The ground-state spin of spins 1 on a square gyrobicupola

All 16 sites have spin s = 1. H = Σ J Sᵢ·Sⱼ over 32 bonds:
J = 1 on the path 1–2–…–8, 1–8, 1–9, 1–16, 2–9, 2–13, 3–10, 3–13, 4–10, 4–14, 5–11, 5–14, 6–11, 6–15, 7–12, 7–15, 8–12, 8–16, 9–10, 9–12, 10–11, 11–12, 13–14, 13–16, 14–15, 15–16
Without diagonalizing, which total spin from 0 to 16 has the least energy E(S)? M is the total Sᶻ.

Bounds are rounded outwards (lower ones down, upper ones up). Differences and the percentage come from the printed bounds.

Lieb–Mattis fails on the loop 1–2–9–1, with its 3 antiferromagnetic bonds. A best collinear state turns 4, 8, 9, 11, 13, 15 down and frustrates 1–2, 1–16, 2–3, 3–10, 5–6, 5–14, 6–7, 7–12, for an energy −32 + 2×8 = −16 and |M| = 4. Others tie with it at |M| = 0 and 2. A matrix-product state certifies E(0) ≤ −26.653. Any sector with a lower bound above that is out.

Split H − 2M into solvable pieces and their symmetry images, whose minima add up to a lower bound. S(A) sums the spins on the sites A, and a ⊗ b → c gives the sizes of two spins and of their sum. M′ is a piece's own M:
  0.5 S(1,2,9)² − M′ is least at spin 0: 0.5×0 − 1×0 = 0 [8 images]
  S(9,11)·S(10,12) − M′ is least at 2 ⊗ 2 → 0: −6 − 1×0 = −6; likewise S(13,15)·S(14,16)
The pieces' fields total 2×1 = 2 on every site. Subtract the squares' s(s+1) terms, 24. The sum is −2×6 − 24 = −36, so at M = S, E(S) ≥ −36 + 2S. That reaches −26.653 at S ≈ 4.67, and excludes S ≥ 5.

A moment bound minimizes ⟨H⟩ requiring only ⟨O†O⟩ ≥ 0 for spin polynomials O of a given degree (at degree 3, scalars and vectors on connected sites), and that S² acts as S(S+1) in the moments used. Optimality adds two facts about a sector's lowest state: ⟨[H, Sᵢ·Sⱼ×Sₖ]⟩ = 0, and ⟨[O, [H, O]]⟩ ≥ 0 for O = Σ c Sᵢ·Sⱼ. Certified bounds on E(S) (costs are for S = 0), with a dash where one wasn't run:
S | multiplets | degree 1 (12 moments, <0.1 s) ≥ | degree 2 (518, 1 s) ≥ | + optimality (518, 2 s) ≥ | + degree 3 (3280, 22 s) ≥ | trial ≤
0 | 227,475 | −40.001 | −28.210 | −27.964 | −27.302 | −26.653
1 | 625,992 | −39.601 | −27.822 | −27.573 | −26.969 | −26.106
2 | 877,320 | −38.801 | −26.979 | −26.736 | −26.181 | –
3 | 945,504 | −37.601 | −25.671 | – | – | –
4 | 854,880 | −36.001 | −23.915 | – | – | –
The spins not listed are already excluded.

Degree 1 removes none; degree 2 removes S = 3 and 4; optimality removes none; degree 3 removes S = 2. E(0) is enclosed to 0.649 (2.4% of 26.653). The bounds don't decide between S = 0 and 1. The trial energy for S = 1 is 0.547 above that for 0, and E(1) is enclosed to 0.863.

Uncertified, symmetrized ⟨Sᵢ·Sⱼ⟩ at S = 0 in the last relaxation (trial state in brackets), for one bond of each symmetry class: −0.92 (−0.95) on 1–2, −0.60 (−0.55) on 1–9, −1.29 (−1.29) on 9–10.